Three-index conditions on a few orbitals: tetrachloromethane (CCl₄), (8e, 8o)

The model geometry is Td, with these bond lengths in Å: each C–Cl 1.77. H is the Coulomb Hamiltonian of 8 electrons in the 8 natural orbitals of a ¹A₁ CASSCF/cc-pVDZ solution, with 33 inner orbitals (13 a₁, 4 a₂, 8 b₁, 8 b₂) kept full. This finite model is defined by its integrals in double precision, and its lower bounds say nothing about the continuum.

Orbitals (C2v labels; main atomic weights):
1 (a₁): σ(C–Cl); C 2s 48%, Cl 3p 47%
2 (a₁): σ(C–Cl); Cl 3p 59%, C 2p 40%
3 (b₁): σ(C–Cl1, C–Cl2); Cl1/Cl2 3p 59%, C 2p 40%
4 (b₂): σ(C–Cl3, C–Cl4); Cl3/Cl4 3p 59%, C 2p 40%
5 (a₁): σ*(C–Cl); Cl 3p 51%, C 2s 44%
6 (a₁): σ*(C–Cl); C 2p 48%, Cl 3p 39%
7 (b₁): σ*(C–Cl1, C–Cl2); C 2p 48%, Cl1/Cl2 3p 37%
8 (b₂): σ*(C–Cl3, C–Cl4); C 2p 48%, Cl3/Cl4 3p 37%

The determinant Φ with occupations |22220000⟩ lies at −1875.8347 hartree. E is H's lowest singlet eigenvalue, in millihartree (mEh) from there, and −E will be called the correlation energy. On which orbitals must T1 and T2′ be imposed to mend the DQG lower bound?

Energy bounds are rounded outwards (lower ones down, upper ones up). The gaps and percentages that follow come from the printed numbers.

⟨H⟩ is linear in the one- and two-electron density matrices (the moments), so its minimum under conditions that every state obeys is a lower bound, here certified in interval arithmetic. The minimizing moments are called the optimum. With annihilators a, occupations n = a†a and their total N, ⟨B†B⟩ ≥ 0 for any linear combination B of monomials aa (D), a†a† (Q) or a†a (G). For aaa (T1) or a†aa (T2), the three-electron terms cancel in ⟨B†B + BB†⟩ ≥ 0. T2′ is ⟨B†B + CC†⟩ ≥ 0, where C is of type a†aa and B adds single annihilators to it. The moments are spin-invariant, and obey the sum rules ⟨X(N − 8)⟩ = ⟨XS_z⟩ = 0 for X = 1 or a†a.

Full CI (492 ¹A₁ functions) gives a state Ψ with the leading weights |22220000⟩ 0.940, |11221100⟩ 0.0060, |12121010⟩ 0.0060, |12211001⟩ 0.0060, |21120110⟩ 0.0057, |21210101⟩ 0.0057 and occupations 1.973, 1.968, 1.968, 1.968, 0.034, 0.030, 0.030, 0.030. Ψ proves E ≤ −102.322 and is numerically exact, so a lower bound's gap to that is its own slack. DQG gives E ≥ −115.65 in 0.1 s, a gap of 13.328 mEh, or 13% of the correlation energy.

Restricted to k orbitals, T1 and T2′ are matrices with one row for each operator, or k(2k² − k + 1) spin-adapted rows. The DQG optimum, with (uncertified) occupations 1.965, 1.964, 1.964, 1.964, 0.036, 0.036, 0.036, 0.036, violates them by over 10⁻⁵ on 5 of the 28 pairs, 43 of the 56 triples and 70 of the 70 quadruples of orbitals. An eigenvalue is the least value of a condition's mean square over B with coefficients of norm 1. Each line below adds the conditions on one of the most violated sets to DQG, or on all sets of a size at once, as separate matrices.
orbitals | rows | lowest eigenvalue | E ≥ | DQG gap closed
{1,7} | 14 | −0.0017 | −115.65 | 0%
{1,8} | 14 | −0.0017 | −115.65 | 0%
{1,3,8} | 48 | −0.0048 | −115.56 | 0.7%
{1,4,7} | 48 | −0.0048 | −115.56 | 0.7%
{1,6,7} | 48 | −0.0040 | −115.57 | 0.6%
{1,2,5,6} | 116 | −0.012 | −113.93 | 13%
{1,3,5,7} | 116 | −0.012 | −114.01 | 12%
{1,4,5,8} | 116 | −0.012 | −114.01 | 12%
{2,3,4,5} | 116 | −0.0062 | −115.42 | 1.7%
all pairs | 392 | – | −115.58 | 0.5%
all triples | 2688 | – | −115.00 | 4.9%
all quadruples | 8120 | – | −111.33 | 32%

Now grow the best of those quadruples, 1, 2 [σ(C–Cl)] and 5, 6 [σ*(C–Cl)], by adding each time the orbital that exposes the lowest eigenvalue. The DQG optimum violates T1 on the set. Take B₁ = a₂↑a₁↓a₁↑ and B₂ = a₆↓a₆↑a₂↑ (braces are anticommutators).
rounded mean of | Ψ | DQG
{B₁†, B₁} = n₁↑n₁↓n₂↑ + (1−n₁↑)(1−n₁↓)(1−n₂↑) = 1 − n₁↑ − n₁↓ − n₂↑ + n₁↑n₁↓ + n₁↑n₂↑ + n₁↓n₂↑ | 0.9645 | 0.9753
{B₂†, B₂} = n₂↑n₆↑n₆↓ + (1−n₂↑)(1−n₆↑)(1−n₆↓) | 0.0043 | 0.0018
{B₁†, B₂} = [n₂↑ + (1−n₂↑)]a†₁↑a†₁↓a₆↓a₆↑ = a†₁↑a†₁↓a₆↓a₆↑ | −0.0235 | −0.0642
In the last column the cross term's size exceeds the Cauchy–Schwarz limit √(0.9753×0.0018) = 0.0419. For B = B₁ + 11B₂, ⟨B†B + BB†⟩ = 0.9753 + 121×0.0018 − 22×0.0642 = −0.2193, against 0.9678 in Ψ.
The DQG optimum violates T2′ on the set. Take B₁ = a†₅↓a₆↓a₁↑ and B₂ = a†₁↓a₂↓a₁↑.
rounded mean of | Ψ | DQG
{B₁†, B₁} = n₁↑(1−n₅↓)n₆↓ + (1−n₁↑)n₅↓(1−n₆↓) = n₅↓ − n₁↑n₅↓ + n₁↑n₆↓ − n₅↓n₆↓ | 0.0156 | 0.0076
{B₂†, B₂} = n₁↑(1−n₁↓)n₂↓ + (1−n₁↑)n₁↓(1−n₂↓) | 0.0124 | 0.0070
{B₁†, B₂} = [n₁↑ + (1−n₁↑)]a†₁↓a†₆↓a₅↓a₂↓ = a†₁↓a†₆↓a₅↓a₂↓ | 0.0092 | 0.0092
In the last column the cross term's size exceeds the Cauchy–Schwarz limit √(0.0076×0.0070) = 0.0073. For B = B₁ − B₂, ⟨B†B + BB†⟩ = 0.0076 + 0.0070 − 2×0.0092 = −0.0038, against 0.0096 in Ψ. With 116 rows on {1,2,5,6} (0.1 s), E ≥ −113.93: 13% of the DQG gap is closed.

Adding orbital 3, 4, 7 or 8 would expose an eigenvalue of −0.0037, −0.0037, −0.0035 or −0.0035, so 3 [σ(C–Cl1, C–Cl2)] is next. The previous optimum violates T1 on the enlarged set. Take B₁ = a₆↑a₃↑a₁↑, B₂ = a₅↑a₃↑a₂↑, B₃ = a₅↑a₃↑a₁↑ and B₄ = a₆↑a₃↑a₂↑.
rounded mean of | Ψ | optimum
{B₁†, B₁} = n₁↑n₃↑n₆↑ + (1−n₁↑)(1−n₃↑)(1−n₆↑) = 1 − n₁↑ − n₃↑ − n₆↑ + n₁↑n₃↑ + n₁↑n₆↑ + n₃↑n₆↑ | 0.01142 | 0.01456
{B₂†, B₂} = n₂↑n₃↑n₅↑ + (1−n₂↑)(1−n₃↑)(1−n₅↑) | 0.01129 | 0.00767
{B₃†, B₃} = n₁↑n₃↑n₅↑ + (1−n₁↑)(1−n₃↑)(1−n₅↑) | 0.00542 | 0.00512
{B₄†, B₄} = n₂↑n₃↑n₆↑ + (1−n₂↑)(1−n₃↑)(1−n₆↑) | 0.00274 | 0.00411
{B₁†, B₂} = [n₃↑ + (1−n₃↑)]a†₁↑a†₆↑a₅↑a₂↑ = a†₁↑a†₆↑a₅↑a₂↑ | 0.00924 | 0.00931
{B₁†, B₃} = [n₁↑n₃↑ − (1−n₁↑)(1−n₃↑)]a†₆↑a₅↑ = −(1 − n₁↑ − n₃↑)a†₆↑a₅↑ | −0.00163 | −0.00154
{B₁†, B₄} = [n₃↑n₆↑ − (1−n₃↑)(1−n₆↑)]a†₁↑a₂↑ = −(1 − n₃↑ − n₆↑)a†₁↑a₂↑ | 0.00000 | 0.00089
{B₂†, B₃} = [n₃↑n₅↑ − (1−n₃↑)(1−n₅↑)]a†₂↑a₁↑ = −(1 − n₃↑ − n₅↑)a†₂↑a₁↑ | 0.00000 | 0.00089
{B₂†, B₄} = [n₂↑n₃↑ − (1−n₂↑)(1−n₃↑)]a†₅↑a₆↑ = −(1 − n₂↑ − n₃↑)a†₅↑a₆↑ | −0.00163 | −0.00154
{B₃†, B₄} = [n₃↑ + (1−n₃↑)]a†₁↑a†₅↑a₆↑a₂↑ = a†₁↑a†₅↑a₆↑a₂↑ | 0.00194 | 0.00265
For B = B₁ − B₂ + B₃ − B₄, the last column gives ⟨B†B + BB†⟩ = 0.01456 + 0.00767 + 0.00512 + 0.00411 − 2×0.00931 − 2×0.00154 − 2×0.00089 − 2×0.00089 − 2×0.00154 − 2×0.00265 = −0.00218, against 0.00199 in Ψ.
The previous optimum violates T2′ on the enlarged set. Take B₁ = a†₅↓a₆↑a₃↑, B₂ = a†₃↓a₂↑a₁↑ and B₃ = a†₁↓a₃↑a₂↑, with {B₁†, B₂} = 0.
rounded mean of | Ψ | optimum
{B₁†, B₁} = n₃↑(1−n₅↓)n₆↑ + (1−n₃↑)n₅↓(1−n₆↑) = n₅↓ − n₃↑n₅↓ + n₃↑n₆↑ − n₅↓n₆↑ | 0.01332 | 0.01554
{B₂†, B₂} = n₁↑n₂↑(1−n₃↓) + (1−n₁↑)(1−n₂↑)n₃↓ | 0.00984 | 0.00585
{B₃†, B₃} = (1−n₁↓)n₂↑n₃↑ + n₁↓(1−n₂↑)(1−n₃↑) | 0.00771 | 0.00552
{B₁†, B₃} = −[n₃↑ + (1−n₃↑)]a†₁↓a†₆↑a₅↓a₂↑ = −a†₁↓a†₆↑a₅↓a₂↑ | −0.00510 | −0.00597
{B₂†, B₃} = [n₂↑ + (1−n₂↑)]a†₁↑a†₁↓a₃↓a₃↑ = a†₁↑a†₁↓a₃↓a₃↑ | 0.00355 | 0.00524
For B = B₁ − 2B₂ + 2B₃, the last column gives ⟨B†B + BB†⟩ = 0.01554 + 4×0.00585 + 4×0.00552 − 4×0.00597 − 8×0.00524 = −0.00478, against 0.03472 in Ψ. With 230 rows on {1,2,3,5,6} (0.3 s), E ≥ −113.30: 18% of the DQG gap is closed.

Adding orbital 4, 7 or 8 would expose an eigenvalue of −0.0041, −0.0074 or −0.0030, so 7 [σ*(C–Cl1, C–Cl2)] is next. The previous optimum violates T1 on the enlarged set. Take B₁ = a₇↑a₆↑a₃↑ and B₂ = a₇↑a₅↑a₃↑.
rounded mean of | Ψ | optimum
{B₁†, B₁} = n₃↑n₆↑n₇↑ + (1−n₃↑)(1−n₆↑)(1−n₇↑) = 1 − n₃↑ − n₆↑ − n₇↑ + n₃↑n₆↑ + n₃↑n₇↑ + n₆↑n₇↑ | 0.0028 | 0.0012
{B₂†, B₂} = n₃↑n₅↑n₇↑ + (1−n₃↑)(1−n₅↑)(1−n₇↑) | 0.0014 | 0.0007
{B₁†, B₂} = [n₃↑n₇↑ − (1−n₃↑)(1−n₇↑)]a†₆↑a₅↑ = −(1 − n₃↑ − n₇↑)a†₆↑a₅↑ | −0.0016 | −0.0022
In the last column the cross term's size exceeds the Cauchy–Schwarz limit √(0.0012×0.0007) = 0.0009. For B = B₁ + B₂, ⟨B†B + BB†⟩ = 0.0012 + 0.0007 − 2×0.0022 = −0.0025, against 0.0010 in Ψ.
The previous optimum violates T2′ on the enlarged set. Take B₁ = a†₂↓a₆↑a₃↑, B₂ = a†₂↓a₅↑a₃↑ and B₃ = a†₃↓a₇↑a₃↑.
rounded mean of | Ψ | optimum
{B₁†, B₁} = (1−n₂↓)n₃↑n₆↑ + n₂↓(1−n₃↑)(1−n₆↑) = n₂↓ − n₂↓n₃↑ − n₂↓n₆↑ + n₃↑n₆↑ | 0.0162 | 0.0152
{B₂†, B₂} = (1−n₂↓)n₃↑n₅↑ + n₂↓(1−n₃↑)(1−n₅↑) | 0.0135 | 0.0115
{B₃†, B₃} = n₃↑(1−n₃↓)n₇↑ + (1−n₃↑)n₃↓(1−n₇↑) | 0.0039 | 0.0026
{B₁†, B₂} = [(1−n₂↓)n₃↑ − n₂↓(1−n₃↑)]a†₆↑a₅↑ = −(n₂↓ − n₃↑)a†₆↑a₅↑ | −0.0016 | −0.0015
{B₁†, B₃} = −[n₃↑ + (1−n₃↑)]a†₃↓a†₆↑a₇↑a₂↓ = −a†₃↓a†₆↑a₇↑a₂↓ | 0.0042 | 0.0065
{B₂†, B₃} = −[n₃↑ + (1−n₃↑)]a†₃↓a†₅↑a₇↑a₂↓ = −a†₃↓a†₅↑a₇↑a₂↓ | 0.0022 | 0.0025
For B = B₁ + B₂ − 3B₃, the last column gives ⟨B†B + BB†⟩ = 0.0152 + 0.0115 + 9×0.0026 − 2×0.0015 − 6×0.0065 − 6×0.0025 = −0.0069, against 0.0232 in Ψ. With 402 rows on {1,2,3,5,6,7} (0.7 s), E ≥ −108.97: 50% of the DQG gap is closed.

Adding orbital 4 or 8 would expose an eigenvalue of −0.0028 or −0.0029, so 8 [σ*(C–Cl3, C–Cl4)] is next. With 644 rows on {1,2,3,5,6,7,8} (1 s), E ≥ −107.73: 59% of the DQG gap is closed.

Orbital 4 [σ(C–Cl3, C–Cl4)] comes last. With 968 rows on {1,2,3,4,5,6,7,8} (1.4 s), E ≥ −102.759: 97% of the DQG gap is closed, and 0.437 mEh (0.43% of the correlation energy) is left.

Leaving one orbital out loses part of the full gain, from DQG to T1 and T2′ on all orbitals:
orbital | occupation in Ψ | E ≥ | share of the full gain lost
1 [σ(C–Cl)] | 1.973 | −110.61 | 61%
2 [σ(C–Cl)] | 1.968 | −108.94 | 48%
3 [σ(C–Cl1, C–Cl2)] | 1.968 | −107.73 | 39%
4 [σ(C–Cl3, C–Cl4)] | 1.968 | −107.73 | 39%
5 [σ*(C–Cl)] | 0.034 | −109.78 | 54%
6 [σ*(C–Cl)] | 0.030 | −108.77 | 47%
7 [σ*(C–Cl1, C–Cl2)] | 0.030 | −107.73 | 39%
8 [σ*(C–Cl3, C–Cl4)] | 0.030 | −107.73 | 39%

So 6 of the 8 orbitals, with 42% of the rows, bring 52% of what all 8 gain.